Bounds on an excitation energy: two C–H σ bonds and one unpaired electron of H₃C···H···N=CH₂ with H1 1.09 Å from C2 and 2.31 Å from N

The reacting complex H₃C···H···N=CH₂, with H1 1.09 Å from C2 and 2.31 Å from N, in a straight line. Bond lengths in Å: C2–H5 1.08. We keep 5 electrons in 5 localized ROHF/6-31G* orbitals of the doublet, and freeze the other 20. Filled in the mean field: 1 = σ(C2–H5), 2 = σ(H1–C2). Half filled: 3 = p(N). Empty: 4 = σ*(C2–H5), 5 = σ*(H1–C2).
H = Σ h_pq E_pq + ½ Σ (pq|rs) (E_pq E_rs − δ_qr E_ps), where E_pq = a†_p↑ a_q↑ + a†_p↓ a_q↓. It is defined by these rounded integrals, in millihartree, with h_pq = h_qp and (pq|rs) = (qp|rs) = (rs|pq). Any others are small, and are set to zero.
h11 = −2264, h22 = −2316, h33 = −1156, h44 = −1399, h55 = −1443, h12 = −144, h13 = −1, h14 = −172, h15 = 66, h23 = −40, h24 = −57, h25 = 120, h34 = −5, h35 = 65, h45 = 35
(11|11) = 688, (11|22) = 405, (11|33) = 143, (11|44) = 633, (11|55) = 411, (22|22) = 687, (22|33) = 203, (22|44) = 415, (22|55) = 634, (33|33) = 634, (33|44) = 143, (33|55) = 216, (44|44) = 632, (44|55) = 420, (55|55) = 636
(12|12) = 17, (14|14) = 155, (15|15) = 19, (23|23) = 3, (24|24) = 20, (25|25) = 155, (35|35) = 6, (45|45) = 20
(11|12) = 19, (11|13) = −4, (11|14) = −8, (11|15) = −11, (11|23) = 17, (11|24) = 28, (11|25) = −91, (11|34) = 2, (11|35) = −18, (11|45) = −7, (22|12) = 20, (22|13) = 1, (22|14) = 93, (22|15) = −28, (22|23) = 25, (22|24) = 10, (22|25) = 10, (22|34) = 1, (22|35) = −20, (22|45) = −7, (33|12) = 2, (33|13) = 4, (33|14) = 10, (33|15) = −6, (33|23) = −19, (33|24) = −1, (33|25) = 34, (33|34) = −2, (33|35) = 37, (33|45) = −4, (44|12) = 13, (44|13) = −4, (44|14) = −14, (44|15) = −6, (44|23) = 18, (44|24) = 20, (44|25) = −96, (44|34) = 2, (44|35) = −18, (44|45) = −1, (55|12) = 13, (55|14) = 97, (55|15) = −21, (55|23) = 20, (55|24) = 5, (55|25) = 24, (55|35) = −20, (55|45) = −1
(12|13) = 1, (12|14) = 7, (12|15) = −16, (12|23) = 1, (12|24) = 16, (12|25) = −7, (12|34) = 1, (12|35) = −1, (12|45) = −14, (13|14) = 1, (13|15) = −2, (13|24) = 1, (13|25) = 1, (13|45) = −1, (14|15) = −4, (14|23) = 6, (14|24) = −4, (14|25) = −38, (14|34) = −2, (14|35) = −6, (14|45) = 4, (15|23) = −1, (15|24) = −14, (15|25) = −4, (15|34) = −1, (15|45) = 17, (23|24) = 1, (23|25) = −9, (23|35) = −2, (24|25) = −4, (24|34) = 2, (24|45) = −17, (25|35) = 6, (25|45) = −4, (34|45) = −2

How far is the second doublet level above the first, and what is that state made of? Answer with proved bounds. The answer is for this Hamiltonian, not the real molecule. The exact low levels and their states were computed first, by diagonalization. No proof relies on them, but they were used to pose the problem, and help to choose where to start, which bounds to try or keep and when to stop. A ket such as |u2du0⟩ is the normalized, spin-adapted configuration with those occupations n1, n2, …, where u and d are single electrons that raise and lower the running spin by ½ (Condon–Shortley phases, creators in orbital order). Numbers are shown rounded, so 0.00 need not be exactly zero, and bounds are rounded outwards. Any number whose inputs aren't all shown comes from unrounded values, and a list of the lowest or largest may stop within a tie.

Setting up
E₁ ≤ E₂ ≤ … are the levels of H on the 75 doublet configurations of 5 electrons.
Measure energies from ⟨22u00|H|22u00⟩ = 2h11 + 2h22 + h33 + (11|11) + (22|22) + 4(11|22) + 2(11|33) + 2(22|33) − 2(12|12) − (23|23) = −2·2264 − 2·2316 − 1156 + 688 + 687 + 4·405 + 2·143 + 2·203 − 2·17 − 3 = −6666. The mean field of |22u00⟩, F_pq = h_pq + Σ_r n_r [(pq|rr) − ½(pr|rq)], has F11 = −640, F22 = −634.5, F33 = −150, F44 = 665, F55 = 686, F12 = −103, F23 = 8.5, F35 = 18.5 and F45 = 11, with the rest at most 2 in size.
The lowest diagonal energies:
  |22u00⟩ at 0
  ⟨2u200|H|2u200⟩ = F33 − F22 + ½(33|33) − (22|33) + ½(23|23) = −150 + 634.5 + ½·634 − 203 + ½·3 = 600 (σ(H1–C2) → p(N))
  ⟨u2200|H|u2200⟩ = F33 − F11 + ½(33|33) − (11|33) = −150 + 640 + ½·634 − 143 = 664 (σ(C2–H5) → p(N))
  |u2du0⟩ at 749.5, |2ud0u⟩ at 768.5

A lower bound on E₃
Onsager's argument, a short sum of squares and the bootstrap with a penalty were tried first, without success. Bounds on E₃, E₄, E₅ and E₆ were sought with four model spaces from a greedy search, and the one below was picked for a wide gap, favouring fewer states to follow. Gershgorin's theorem, with positive weights w, comes from a square (w_g c_f ± w_f c_g)² in the amplitudes of each two coupled configurations. Outside a chosen model space, it puts H above the diagonal matrix G_f = H_ff − R_f/w_f, with R_f = Σ |H_fg| w_g over the others outside. If the model space has m configurations, then by min-max level m + 1 is at least the lowest row G_f.
Take |22u00⟩ and |2u200⟩ as the model space. Equal weights give:
  |u2200⟩: 664 − (155 to |u0202⟩ + 133 to |uu20d⟩ + 100 to |ud20u⟩ + 338 to 27 others) = −62
  |u2du0⟩: 749.5 − (155 to |u0du2⟩ + 134.2 to |u2ud0⟩ + 88 to |2udu0⟩ + 284 to 44 others) = 88
  |2ud0u⟩: 768.5 − (155 to |0ud2u⟩ + 129 to |2uu0d⟩ + 88 to |u2d0u⟩ + 354.9 to 40 others) = 42
The other 70 rows are at least 163. So E₃ ≥ −62. No weights can lift every row above a configuration's second-order energy, the lowest root of t = H_ff − Σ H_fg²/(H_gg − t), since each neighbour g needs w_g ≥ |H_fg| w_f/(H_gg − t). The lowest root, for |u2200⟩, is t = 664 − 133²/(1600 − t) − 155²/(2415 − t) − 65²/(949.5 − t) − … = 600. The true limit for weights is 527 (computed), the lowest level outside the model space if every coupling is made negative. To reach a target t, start at w = 1 and keep raising each weight to the first whole number above R_f/(H_ff − t).
Take the target t = 520, which bisection finds to be the highest multiple of 5 that weights of up to 200 reach. 11 rows fall short, the worst needing 726/144 = 5.0 for |u2200⟩, 661/229.5 = 2.9 for |u2du0⟩ and 727/248.5 = 2.9 for |2ud0u⟩. The weights settle at 88 for |u2200⟩; 86 for |u2du0⟩; 81 for |2ud0u⟩; 64 for |u2ud0⟩; 61 for |2uu0d⟩; 45 for |u2d0u⟩; 43 for |u2u0d⟩; 2 to 42 for 63 more; 1 elsewhere. For example:
  |u2200⟩: 664 − (65·43 to |u2u0d⟩ + 133·17 to |uu20d⟩ + 7558 to 28 others)/88 = 521
  |u2du0⟩: 749.5 − (134·64 to |u2ud0⟩ + 88·42 to |2udu0⟩ + 7375 to 45 others)/86 = 521
So E₃ ≥ 520.

Trial states for E₁ and E₂
The eigenvalues θ₁ ≤ θ₂ ≤ … of H in a trial space of selected configurations (Ritz values) bound the levels from above. Their unit vectors φ_k, with the largest coefficient positive, have residuals r_k = (H − θ_k)φ_k outside that space. Select |22u00⟩ and |2u200⟩, and follow two states. Their matrix's lower triangle:
  |22u00⟩: 0
  |2u200⟩: 1, 600
Then θ = (0.0, 600.002) and |r|² = (53600, 56200). Here φ₁ = 1.00|22u00⟩ + …; φ₂ = 1.00|2u200⟩ + …. Lehmann's bound is Temple's for m states at once. If level m + 1 is at least β > θ_m, then levels 1 to m are at least the eigenvalues, in order, of the matrix L_kl = θ_k δ_kl − r_k·r_l/√((β − θ_k)(β − θ_l)). With β = 520, which isn't above θ₂, there's no bound yet.
Large residuals:
  |2uu0d⟩: H_ff = 923.5, r₁ = 2.4, r₂ = 1.00·59 + 0.0017·2.4 = 59
  |2ud0u⟩: H_ff = 768.5, r₁ = −1.3, r₂ = −1.00·47 − 0.0017·1.4 = −47
  |20u02⟩: H_ff = 1738, r₁ = 1.00·155 + 0.0017·6 = 155, r₂ = −5.7
  |u2200⟩: H_ff = 664, r₁ = −0.17, r₂ = 1.00·101 = 101
  |uu2d0⟩: H_ff = 1507.5, r₁ = 6.0, r₂ = 1.00·82 + 0.0017·6.1 = 82
  |ud2u0⟩: H_ff = 1366.5, r₁ = 4.8, r₂ = 1.00·70 + 0.0017·4.9 = 70
  |02u20⟩: H_ff = 1708, r₁ = 1.00·155 = 155, r₂ = 0.26
  |0u220⟩: H_ff = 2291, r₁ = −0.26, r₂ = 1.00·155 = 155
Add all but |20u02⟩ and |02u20⟩, the best six of these for the windows on E₁ and E₂. Then θ = (−0.1, 493.3) and |r|² = (53600, 21800). With β = 520, L11 = −0.05 − 53600/520 = −103, L22 = 493.31 − 21800/26.7 = −323 and L12 = 759/√(520·26.7) = 6.4. Its eigenvalues give E₁ ≥ −324 and E₂ ≥ −103. From here, aim for a window of at most 5 on E₂ − E₁.
Large residuals:
  |20u02⟩: H_ff = 1738, r₁ = 155, r₂ = −3.7
  |u2u0d⟩: H_ff = 949.5, r₁ = −0.25, r₂ = −47
  |u2d0u⟩: H_ff = 924.5, r₁ = 0.21, r₂ = 38
  |uu20d⟩: H_ff = 1600, r₁ = −2.5, r₂ = −80
  |ud20u⟩: H_ff = 1460, r₁ = −0.05, r₂ = 32
  |u0202⟩: H_ff = 2415, r₁ = 0.02, r₂ = −72
  |02u20⟩: H_ff = 1708, r₁ = 155, r₂ = −1.7
  |0uu2d⟩: H_ff = 2631.5, r₁ = −0.48, r₂ = −31
  |0ud2u⟩: H_ff = 2476.5, r₁ = 0.37, r₂ = 37
This step's goal is to bring the window on E₂ below 2.3. Steps of up to six configurations were tried, but the best of each size falls short of that. The step taken has one more, so as not to split a near-tie in the estimates. Add all but |ud20u⟩ and |0uu2d⟩, the best seven of these for the windows on E₁ and E₂. Then θ = (−27.5, 475.2) and |r|² = (5670, 5650). With β = 520, L11 = −27.5 − 5670/547.5 = −37.86, L22 = 475.22 − 5650/44.8 = 349 and L12 = 47.2/√(547.5·44.8) = 0.30. Its eigenvalues give E₁ ≥ −37.9 and E₂ ≥ 349. Choosing by |r₂| gives θ = (−0.1, 473.9), |r|² = (53600, 3840), E₁ ≥ −103.2, E₂ ≥ 390.7.
The largest |r| are 43 on |uduud⟩, 35 on |0uu2d⟩ and 29 on |0u2ud⟩. Totals above each cut:
  above 20: eight configurations, gain 2.1, 2.2, share 68%, 65%
  above 10: 20 configurations, gain 2.9, 3.6, share 95%, 90%
  above 5: 31 configurations, gain 3.1, 4.1, share 99.4%, 98%
  above 2: 40 configurations, gain 3.1, 4.2, share 99.8%, 99.8%
Here the gains are second-order estimates, and the shares are parts of |r|², for each state in turn. This step's goal is to bring the window on E₂ below 2.3. Of the cuts on |r| that were tried (30, 20, 10 and 5), take the highest that meets the goal. Add all above 5, and then any whose new residuals are above it, which takes the trial space from 15 to 48 configurations. Then θ = (−30.359, 470.763) and |r|² = (40.7, 77.2). With β = 520, L11 = −30.3586 − 40.7/550 = −30.4326, L22 = 470.7632 − 77.2/49.2 = 469.19 and L12 = 19.7/√(550·49.2) = 0.12. Its eigenvalues give E₁ ≥ −30.433 and E₂ ≥ 469.19.

Result
E₂ lies in [469.19, 470.764] and E₁ lies in [−30.433, −30.358]. So the excitation energy, E₂ − E₁, is between 469.19 + 30.358 = 499.548 and 470.764 + 30.433 = 501.197, or in [13.593, 13.639] eV. Diagonalization gives E₂ − E₁ = 501.08 (computed).

The state of E₂
Here φ₁ = 0.99|22u00⟩ − 0.09|02u20⟩ − 0.09|20u02⟩ − 0.03|uduud⟩ + …; φ₂ = 0.75|2u200⟩ − 0.55|u2200⟩ + 0.25|2ud0u⟩ − 0.19|2uu0d⟩ + …. As E₁ ≤ −30.358 and E₃ ≥ 520, every other level is at least 49.2 from θ₂. The part of φ₂ on those levels is then at most |r| over that distance, so φ₂ is within arcsin(8.79/49.2) = 0.18 radians of the true state. Angles obey the triangle inequality, so in the true state these configurations have the weights:
  |2u200⟩: cos²(arccos 0.747 ± 0.18), in [0.37, 0.73]
  |u2200⟩: cos²(arccos 0.548 ± 0.18), in [0.15, 0.48]
  |2ud0u⟩: cos²(arccos 0.246 ± 0.18), in [0.00, 0.18]

A second case: 5 electrons in 5 orbitals of H₃C···H···N=CH₂ with H1 1.09 Å from C2 and 2.31 Å from N

The reacting complex H₃C···H···N=CH₂, with H1 1.09 Å from C2 and 2.31 Å from N, in a straight line. Bond lengths in Å: N–C7 1.25. We keep 5 electrons in 5 localized ROHF/6-31G* orbitals of the doublet, and freeze the other 20. Filled in the mean field: 1 = σ(N–C7), 2 = σ(H1–C2). Half filled: 3 = p(N). Empty: 4 = σ*(H1–C2), 5 = σ*(N–C7).
Now H has these integrals:
h11 = −2868, h22 = −1885, h33 = −1983, h44 = −1023, h55 = −1317, h12 = −8, h13 = 22, h14 = 1, h15 = −190, h23 = 24, h24 = −102, h25 = −2, h34 = −33, h45 = 15
(11|11) = 855, (11|22) = 181, (11|33) = 585, (11|44) = 191, (11|55) = 738, (22|22) = 687, (22|33) = 203, (22|44) = 634, (22|55) = 178, (33|33) = 634, (33|44) = 216, (33|55) = 551, (44|44) = 636, (44|55) = 187, (55|55) = 698
(13|13) = 57, (15|15) = 158, (23|23) = 3, (24|24) = 155, (34|34) = 6, (35|35) = 31
(11|12) = 2, (11|13) = 2, (11|14) = 3, (11|15) = 58, (11|23) = −16, (11|24) = 28, (11|25) = −2, (11|34) = 35, (11|35) = 2, (11|45) = 6, (22|12) = −2, (22|13) = −12, (22|14) = −3, (22|15) = 12, (22|23) = 25, (22|24) = 10, (22|25) = 7, (22|34) = −20, (33|14) = 2, (33|15) = 125, (33|23) = −19, (33|24) = 34, (33|34) = 37, (33|35) = 3, (33|45) = 6, (44|13) = −13, (44|14) = −3, (44|15) = 16, (44|23) = 20, (44|24) = 24, (44|25) = 6, (44|34) = −20, (44|35) = −2, (55|13) = 2, (55|14) = 3, (55|15) = 41, (55|23) = −15, (55|24) = 27, (55|25) = −2, (55|34) = 33, (55|35) = 2, (55|45) = 7
(13|14) = 6, (13|24) = −4, (13|35) = 36, (13|45) = 4, (14|35) = 4, (15|23) = −4, (15|24) = 4, (15|34) = 12, (15|35) = 2, (15|45) = 2, (23|24) = −9, (23|34) = −2, (24|34) = 6, (24|45) = 2, (35|45) = 4

How far is the third doublet level above the first, and what is that state made of? Answer with proved bounds. Again the exact levels and states were used to pose the problem, and help to choose where to start, which bounds to try or keep and when to stop.

Setting up
E₁ ≤ E₂ ≤ … are the levels of H on the 75 doublet configurations of 5 electrons.
Measure energies from ⟨22u00|H|22u00⟩ = 2h11 + 2h22 + h33 + (11|11) + (22|22) + 4(11|22) + 2(11|33) + 2(22|33) − (13|13) − (23|23) = −2·2868 − 2·1885 − 1983 + 855 + 687 + 4·181 + 2·585 + 2·203 − 57 − 3 = −7707. The mean field of |22u00⟩ has F11 = −1094.5, F22 = −634.5, F33 = −150, F44 = 685, F55 = 892.5, F12 = −8, F34 = 18.5 and F45 = 33, with the rest at most 7.5 in size.
The lowest diagonal energies:
  |22u00⟩ at 0
  ⟨2u200|H|2u200⟩ = F33 − F22 + ½(33|33) − (22|33) + ½(23|23) = −150 + 634.5 + ½·634 − 203 + ½·3 = 600 (σ(H1–C2) → p(N))
  ⟨u2200|H|u2200⟩ = F33 − F11 + ½(33|33) − (11|33) + ½(13|13) = −150 + 1094.5 + ½·634 − 585 + ½·57 = 705 (σ(N–C7) → p(N))

A lower bound on E₅
Onsager's argument, a short sum of squares and the bootstrap with a penalty were tried first, without success. Bounds on E₄, E₅, E₆ and E₇ were sought with five model spaces from a greedy search, and the one below was picked for a wide gap, favouring fewer states to follow.
Take |22u00⟩, |2u200⟩, |2udu0⟩ and |u2200⟩ as the model space. Equal weights give:
  |2200u⟩: 824 − (155 to |2002u⟩ + 67 to |u2002⟩ + 57 to |0220u⟩ + 110 to 19 others) = 435
  |2uud0⟩: 922.5 − (158 to |0uud2⟩ + 33 to |2uu0d⟩ + 30.8 to |uuddu⟩ + 190 to 26 others) = 511
  |220u0⟩: 939 − (158 to |020u2⟩ + 112.7 to |u20ud⟩ + 65.1 to |u20du⟩ + 205.3 to 22 others) = 397.9
The other 68 rows are at least 951. So E₅ ≥ 397. The lowest root, for |2200u⟩, is t = 824 − 155²/(2555 − t) − 27²/(939 − t) − 67²/(2212 − t) − … = 799. The true limit for weights is 797 (computed).
Take the target t = 760, which bisection finds to be the highest multiple of 10 that weights of up to 10 reach. Three rows fall short, needing 389/64 = 6.1 for |2200u⟩, 412/162.5 = 2.5 for |2uud0⟩ and 541/179 = 3.0 for |220u0⟩. The weights settle at 8 for |2200u⟩; 5 for |220u0⟩; 3 for |2uud0⟩; 1 elsewhere. For example:
  |2200u⟩: 824 − (155 to |2002u⟩ + 27·5 to |220u0⟩ + 207 to 20 others)/8 = 762
  |220u0⟩: 939 − (27·8 to |2200u⟩ + 158 to |020u2⟩ + 371 to 23 others)/5 = 790
So E₅ ≥ 760.

Trial states for E₁, E₂ and E₃
Select |22u00⟩, |2u200⟩, |2udu0⟩ and |u2200⟩, and follow four states. Their matrix's lower triangle:
  |22u00⟩: 0
  |2u200⟩: 2, 600
  |2udu0⟩: −1.4, −46.67, 767.5
  |u2200⟩: 0, 8, −2.8, 705
Then θ = (0.0, 587.5, 705.12, 779.9) and |r|² = (51500, 51300, 29200, 45100). Here φ₁ = 1.00|22u00⟩ + …; φ₂ = 0.97|2u200⟩ + 0.25|2udu0⟩ − 0.06|u2200⟩ + …; φ₃ = 1.00|u2200⟩ + 0.08|2udu0⟩ + 0.04|2u200⟩ + …; φ₄ = 0.97|2udu0⟩ − 0.25|2u200⟩ − 0.06|u2200⟩ + …. With β = 760, which isn't above θ₄, there's no bound yet.
Large residuals:
  |220u0⟩: H_ff = 939, r₁ = 0.07, r₂ = 14, r₃ = 3.8, r₄ = 0.965·48 − 0.25·2 = 46
  |2uud0⟩: H_ff = 922.5, r₁ = 2.5, r₂ = 89, r₃ = 7.4, r₄ = 0.965·129 − 0.25·59 + 0.063·4.9 − 0.0024·2.4 = 110
  |20u20⟩: H_ff = 1736, r₁ = 1.00·155 + 0.0032·6 − 0.0016·7.1 = 155, r₂ = −7.1, r₃ = −0.80, r₄ = −5.7
  |uu20d⟩: H_ff = 2068, r₁ = −4.5, r₂ = −0.966·115 + 0.25·10 − 0.060·3.7 − 0.0027·4.9 = −109, r₃ = −0.36, r₄ = 39
  |u0220⟩: H_ff = 2444, r₁ = 0.00, r₂ = −10, r₃ = 0.996·155 − 0.076·2.8 = 154, r₄ = −13
  |02u02⟩: H_ff = 2891, r₁ = 1.00·158 − 0.000043·2 = 158, r₂ = 0.54, r₃ = −2.0, r₄ = −0.25
  |0u202⟩: H_ff = 3455, r₁ = −0.51, r₂ = 0.966·158 = 153, r₃ = 6.6, r₄ = −40
  |0udu2⟩: H_ff = 3656.5, r₁ = 0.26, r₂ = 39, r₃ = 12, r₄ = 0.965·158 = 152.5
Add all but |20u20⟩ and |02u02⟩, the best six of these for the windows on E₁, E₂ and E₃. Then θ = (0.0, 546.8, 690.9, 714.0) and |r|² = (51400, 6390, 5390, 9810). With β = 760, L11 = 0.0 − 51450/760 = −67.7, L22 = 546.82 − 6390/213 = 517, L33 = 690.9 − 5390/69.1 = 613, L44 = 714.0 − 9810/46.0 = 501, L23 = −576/√(213·69.1) = −4.7, L24 = −2480/√(213·46.0) = −25 and L34 = −958/√(69.1·46.0) = −17. The other entries are no larger than the last three. Its eigenvalues give E₁ ≥ −68, E₂ ≥ 480, E₃ ≥ 534 and E₄ ≥ 615. From here, aim for a window of at most 1 on E₃ − E₁.
Large residuals:
  |2ud0u⟩: H_ff = 1353.5, r₁ = −0.62, r₂ = 7.7, r₃ = 5.7, r₄ = 28
  |202u0⟩: H_ff = 1505, r₁ = 8.9, r₂ = 14, r₃ = −3.3, r₄ = −25
  |20u20⟩: H_ff = 1736, r₁ = 155, r₂ = −3.8, r₃ = −0.41, r₄ = 1.4
  |ud20u⟩: H_ff = 1910, r₁ = −2.3, r₂ = −45, r₃ = 0.16, r₄ = 27
  |uduud⟩: H_ff = 2118, r₁ = −3.4, r₂ = 19, r₃ = 6.5, r₄ = 29
  |0220u⟩: H_ff = 2208, r₁ = 0.00, r₂ = −2.3, r₃ = 47, r₄ = −8.6
  |02u02⟩: H_ff = 2891, r₁ = 158, r₂ = −0.09, r₃ = −2.0, r₄ = −0.01
  |020u2⟩: H_ff = 3864, r₁ = −0.02, r₂ = −9.6, r₃ = −5.8, r₄ = −29
  |0uud2⟩: H_ff = 3811.5, r₁ = −0.47, r₂ = −48, r₃ = −12, r₄ = −61
This step's goal is to bring the window on E₃ below 0.46. Steps of up to six configurations were tried, but the best of each size falls short of that. Add all but |202u0⟩, |ud20u⟩ and |uduud⟩, the best six of these for the windows on E₁ and E₃. Then θ = (−22.3, 546.0, 689.3, 711.2) and |r|² = (3240, 3940, 3240, 4330). With β = 760, L11 = −22.27 − 3240/782 = −26.4, L22 = 546.0 − 3940/214 = 527.6, L33 = 689.31 − 3240/70.7 = 643, L44 = 711.2 − 4330/48.8 = 622, L13 = 451/√(782·70.7) = 1.9, L24 = 959/√(214·48.8) = 9.4 and L34 = −319/√(70.7·48.8) = −5.4. The other entries are no larger than the last three. Its eigenvalues give E₁ ≥ −26.5, E₂ ≥ 526.6, E₃ ≥ 621 and E₄ ≥ 644. Choosing by |r₄| gives θ = (−0.1, 544.1, 690.7, 709.2), |r|² = (51400, 1510, 5110, 2290), E₁ ≥ −67.8, E₃ ≥ 615.8.
The largest |r| are 45 on |ud20u⟩, 40 on |u2d0u⟩ and 38 on |2200u⟩. Totals above each cut:
  above 20: nine configurations, gain 1.7, 2.2, 11, 2.3, share 87%, 81%, 79%, 61%
  above 10: 15 configurations, gain 1.8, 2.5, 11, 3.2, share 94%, 92%, 86%, 86%
  above 5: 30 configurations, gain 1.9, 2.7, 11, 3.6, share 98%, 99.1%, 97%, 99%
  above 2: 44 configurations, gain 1.9, 2.7, 11, 3.6, share 99.98%, 99.92%, 99.94%, 99.8%
This step's goal is to bring the window on E₃ below 0.46. Of the cuts on |r| that were tried (30, 20, 10, 5 and 3), take the highest that meets the goal. Add all above 3, and then any whose new residuals are above it, which takes the trial space from 16 to 60 configurations. Then θ = (−24.2897, 543.2211, 675.7329, 707.5566) and |r|² = (2.46, 16.0, 7.31, 21.1). With β = 760, L11 = −24.28968 − 2.46/784 = −24.2928, L22 = 543.22114 − 16.0/217 = 543.1474, L33 = 675.73294 − 7.31/84.3 = 675.646, L44 = 707.5566 − 21.1/52.4 = 707.15, L12 = 2.43/√(784·217) = 0.0059, L14 = 3.89/√(784·52.4) = 0.019 and L34 = −7.47/√(84.3·52.4) = −0.11. The other entries are no larger than the last three. Its eigenvalues give E₁ ≥ −24.2929, E₂ ≥ 543.147, E₃ ≥ 675.645 and E₄ ≥ 707.15.

Result
E₃ lies in [675.645, 675.733] and E₁ lies in [−24.2929, −24.2896]. So the excitation energy, E₃ − E₁, is between 675.645 + 24.2896 = 699.9346 and 675.733 + 24.2929 = 700.0259, or in [19.0461, 19.0487] eV. Diagonalization gives E₃ − E₁ = 700.020 (computed).

The state of E₃
Here φ₁ = 0.99|22u00⟩ − 0.09|20u20⟩ − 0.05|02u02⟩ − 0.03|u2d0u⟩ + …; φ₂ = 0.88|2u200⟩ + 0.36|2udu0⟩ − 0.27|2uud0⟩ + 0.06|uu20d⟩ + …; φ₃ = 0.93|u2200⟩ + 0.30|2200u⟩ + 0.15|2udu0⟩ − 0.08|u0220⟩ + …; φ₄ = 0.77|2udu0⟩ − 0.45|2u200⟩ − 0.37|2uud0⟩ − 0.18|220u0⟩ + …. As E₂ ≤ 543.2212 and E₄ ≥ 707, every other level is at least 31.2 from θ₃. The part of φ₃ on those levels is then at most |r| over that distance, so φ₃ is within arcsin(2.70/31.27) = 0.087 radians of the true state. Angles obey the triangle inequality, so in the true state these configurations have the weights:
  |u2200⟩: cos²(arccos 0.932 ± 0.087), in [0.80, 0.93]
  |2200u⟩: cos²(arccos 0.298 ± 0.087), in [0.04, 0.15]
  |2udu0⟩: cos²(arccos 0.154 ± 0.087), in [0.00, 0.06]